The low levels of Li₂He₂H¹⁰⁺ as an evenly spaced chain

Nuclei 1–5, of charges 3, 2, 1, 2, 3, are fixed on the z axis at 0, 0.6, 1.2, 1.8 and 2.4. An electron in ℝ³, at distances r₁, …, r₅ from them, has H = −½Δ − 3/r₁ − 2/r₂ − 1/r₃ − 2/r₄ − 3/r₅ in atomic units. Which levels lie below −6.125, and in what order?

Bounds are rounded outwards (lower ones down, upper ones up). Gaps come from the printed bounds.

The point group D∞h makes the sites within {1,5} and {2,4} equivalent. Sectors with axial angular momentum 0, 1, 2 are σ, π, δ, and g or u is the parity; πu and πg are 2-fold. The second level of σg is called 2σg. One s orbital on each of the 5 sites spans 3×σg and 2×σu, and the 15 p orbitals span 2×σg, 3×σu, 3×πu and 2×πg.

The table gives the distances Rᵢⱼ and, from their unrounded values, the potential of the other charges Zⱼ and ⟨H⟩ (rounded up) in each nucleus's own 1s orbital.
site | to 1 | to 2 | to 3 | to 4 | to 5 | Σ Zⱼ/Rᵢⱼ | 1s energy
1 | 0 | 0.6 | 1.2 | 1.8 | 2.4 | 6.53 | −10.7
2 | 0.6 | 0 | 0.6 | 1.2 | 1.8 | 10.0 | −10.6
3 | 1.2 | 0.6 | 0 | 0.6 | 1.2 | 11.7 | −7.95

By Birman–Schwinger, the levels below −(3.5)²/2 are as many as the eigenvalues above 3.5 of Σ ZᵢPᵢₙ/n, where Zᵢ is site i's charge and Pᵢₙ projects on its shell n of Sturmians (hydrogen orbitals with exponent 3.5) in the inner product of −½Δ + 6.125. Past shell N, replacing 1/n by 0 can only lower that count, and by 1/(N+1) only raise it. The larger count is finite once 11/(N+1) < 3.5, from N = 3 on. Interval arithmetic gives these numbers of levels in each sector, and of states in all:
N | σg | σu | πu | others | states | time
2 | ≥1 | ≥1 | ≥0 | ≥0 | ≥2 | 10 ms
3 | 2–4 | 1–3 | 0–1 | 0–1 | 3–11 | 30 ms
4 | 2–3 | 1–2 | 0–1 | 0–1 | 3–9 | 40 ms
6 | 2 | 1–2 | 1 | 0 | 5–6 | 50 ms
8 | 2 | 2 | 1 | 0 | 6 | 70 ms
Once angular momentum 3 has no level, the centrifugal term empties all higher ones. So exactly 6 states, not counting spin, lie below −6.125.

Moving the exponent from 3.5 until a count changes encloses each level E.
level | N=4 (70 ms) | N=8 (0.1 s) | N=20 (1.0 s) | functions | last gap/(−E)
1σg | [−13.2, −10.6] | [−12.24, −11.93] | [−12.142, −12.120] | 530 | 0.2%
2σg | [−10.4, −7.0] | [−9.33, −8.78] | [−9.148, −9.109] | 530 | 0.4%
1σu | [−13.0, −9.4] | [−11.78, −11.30] | [−11.635, −11.601] | 520 | 0.3%
2σu | [−8.67, −4.36] | [−7.22, −6.44] | [−6.964, −6.915] | 520 | 0.7%
1πu | [−7.07, −6.02] | [−6.815, −6.762] | [−6.80402, −6.80313] | 480 | 0.01%
Of 8 pairs of levels in different sectors, these columns order 3, 7 and 8. N = 20 proves 1σg < 1σu < 2σg < 2σu < 1πu.

The first excitation, to 1σu, costs between 0.485 and 0.541.

With all lengths times 2, N = 20 gives 1σg in [−8.02, −7.88], 1σu in [−8.01, −7.87], 2σg in [−6.666, −6.604], 2σu in [−6.373, −6.293] and 1πu in [−4.4679, −4.4649]. These enclosures don't show that any pair changes order.